Ground-state bootstrap of three planar rotors with ferromagnetic coupling

The angles φⱼ have period 2π, and nⱼ = −i ∂/∂φⱼ has no cut-off. H = n₁² + n₂² + n₃² + V, with
  V = −2 cos φ₁ − 2 cos φ₂ − 2 cos φ₃ − cos(φ₁ − φ₃) − cos(φ₁ − φ₂) − cos(φ₂ − φ₃).
Bound the ground energy E₀ on both sides.

Bounds, including derived ones, are rounded outwards (lower ones down, upper ones up). Gaps and growth factors come from the printed numbers.

The ground state is invariant under (φ₁, φ₂, φ₃) → (−φ₁, −φ₂, −φ₃), (φ₂, φ₃) → (φ₃, φ₂) and (φ₁, φ₂) → (φ₂, φ₁). For an angle θ, write i[H, θ] = 2κm with [θ, m] = i, and V′ = i[m, V]. The stationarity of m sin tθ is the recursion 2κt⟨m cos tθ m⟩ = ⟨V′ sin tθ⟩ − ½κt³⟨cos tθ⟩. For instance, at t = 1:
  θ = φ₁: κ = 1, m = n₁, V′ = 2 sin φ₁ + sin(φ₁ − φ₃) + sin(φ₁ − φ₂)
    ⟨m cos θ m⟩ = 0.5 − 0.25⟨cos φ₁⟩ + 0.25⟨cos φ₂⟩ + 0.25⟨cos φ₃⟩ − 0.5⟨cos 2φ₁⟩ − 0.25⟨cos(2φ₁ − φ₃)⟩ − 0.25⟨cos(2φ₁ − φ₂)⟩
  θ = φ₁ − φ₃: κ = 2, m = 0.5n₁ − 0.5n₃, V′ = sin φ₁ − sin φ₃ + sin(φ₁ − φ₃) + 0.5 sin(φ₁ − φ₂) + 0.5 sin(φ₂ − φ₃)
    ⟨m cos θ m⟩ = (2 + 2⟨cos φ₁⟩ + 2⟨cos φ₃⟩ − 4⟨cos(φ₁ − φ₃)⟩ + ⟨cos(φ₁ − φ₂)⟩ + ⟨cos(φ₂ − φ₃)⟩ − 2⟨cos(2φ₁ − φ₃)⟩ − 2⟨cos(φ₁ − 2φ₃)⟩ − 2⟨cos(2φ₁ − 2φ₃)⟩ − ⟨cos(2φ₁ − φ₂ − φ₃)⟩ − ⟨cos(φ₁ + φ₂ − 2φ₃)⟩)/16

For a real periodic F, H is the local energy ε = (H exp F)/exp F plus a positive form in the operators ∂ⱼ − ∂ⱼF. Take
  F = 0.9 cos φ₁ + 0.9 cos φ₂ + 0.9 cos φ₃ + 0.2 cos(φ₁ − φ₃) + 0.2 cos(φ₁ − φ₂) + 0.2 cos(φ₂ − φ₃)
  ∂₁F = −0.9 sin φ₁ − 0.2 sin(φ₁ − φ₃) − 0.2 sin(φ₁ − φ₂)
  ∂₂F = −0.9 sin φ₂ + 0.2 sin(φ₁ − φ₂) − 0.2 sin(φ₂ − φ₃)
  ∂₃F = −0.9 sin φ₃ + 0.2 sin(φ₁ − φ₃) + 0.2 sin(φ₂ − φ₃)
  ε = −1.335 − 1.46 cos φ₁ − 1.46 cos φ₂ − 1.46 cos φ₃ + 0.405 cos 2φ₁ − 0.64 cos(φ₁ − φ₃) − 0.64 cos(φ₁ − φ₂) + 0.405 cos 2φ₂ − 0.64 cos(φ₂ − φ₃) + 0.405 cos 2φ₃ + 0.18 cos(2φ₁ − φ₃) + 0.18 cos(2φ₁ − φ₂) + 0.18 cos(φ₁ − 2φ₃) + 0.18 cos(φ₁ − 2φ₂) + 0.18 cos(2φ₂ − φ₃) + 0.18 cos(φ₂ − 2φ₃) + 0.04 cos(2φ₁ − 2φ₃) + 0.04 cos(2φ₁ − φ₂ − φ₃) + 0.04 cos(2φ₁ − 2φ₂) + 0.04 cos(φ₁ + φ₂ − 2φ₃) + 0.04 cos(φ₁ − 2φ₂ + φ₃) + 0.04 cos(2φ₂ − 2φ₃)
A sum of squares proves ε ≥ −5.51, so E₀ ≥ −5.51.

At level L, an operator O combines products of up to L of V's exponentials, and of up to L − 1 with one nⱼ. Every state has ⟨O†O⟩ ≥ 0, and the ground state is stationary and has ⟨O†[H, O]⟩ ≥ 0 too. The least and greatest ⟨H⟩ that they allow bound E₀, by exactly checked semidefinite duals. The gap is from the lower bound to the best trial energy, relative to the zero-point energy, E₀ − min V ≈ 3.89.

L | operators | lower, from ⟨O†O⟩ alone | lower | upper | gap | seconds
1 | 16 | −5.47 | −5.41 | none | 0.077 | 0.1
2 | 94 | −5.135 | −5.1167 | −4.22 | 0.0014 | 2

Trial states give E₀ ≤ −5.054 (a product state) and E₀ ≤ −5.1113 (all |nⱼ| ≤ 9). With constraints left out at level 2:

restriction | lower | distance from the best trial energy grows by
no exponential multiplies an nⱼ | −5.177 | ×12
⟨O†[H, O]⟩ ≥ 0 only at level 1, stationarity kept | −5.134 | ×4.2
no product of two exponentials | −5.142 | ×5.7
no new operator uses φ₁, φ₂ or φ₃ | −5.176 | ×12
no new operator uses φ₁ − φ₃, φ₁ − φ₂ or φ₂ − φ₃ | −5.1195 | ×1.5

The constraints bound other means too. The last two columns are uncertified.

mean of | certified at level 2, with ⟨H⟩ ≤ the trial energy | an optimum of ⟨O†O⟩ ≥ 0 at level 1 | product state
cos(φ₁ − φ₂) | [0.6897, 0.6942] | 0.70 | 0.66
cos φ₁ | [0.8041, 0.8073] | 0.81 | 0.81
n₁² | [0.594, 0.605] | 0.49 | 0.60
n₁n₂ | [−0.0776, −0.0746] | −0.063 | 0 within 10⁻⁴

O = −sin φ₁ − sin φ₂ − sin φ₃ has zero mean, ⟨O[H, O]⟩ ≤ 2.14 and ⟨O²⟩ ≥ 1.104, so E₁ − E₀ ≤ 1.939 (diagonalization gives 1.793). Second-order perturbation theory gives −6.75, which is provably too low. The harmonic approximation min V + ½Σω, with min V ≈ −9 and ω ≈ 2, 3.16, 3.16, gives −4.84, which is provably too high.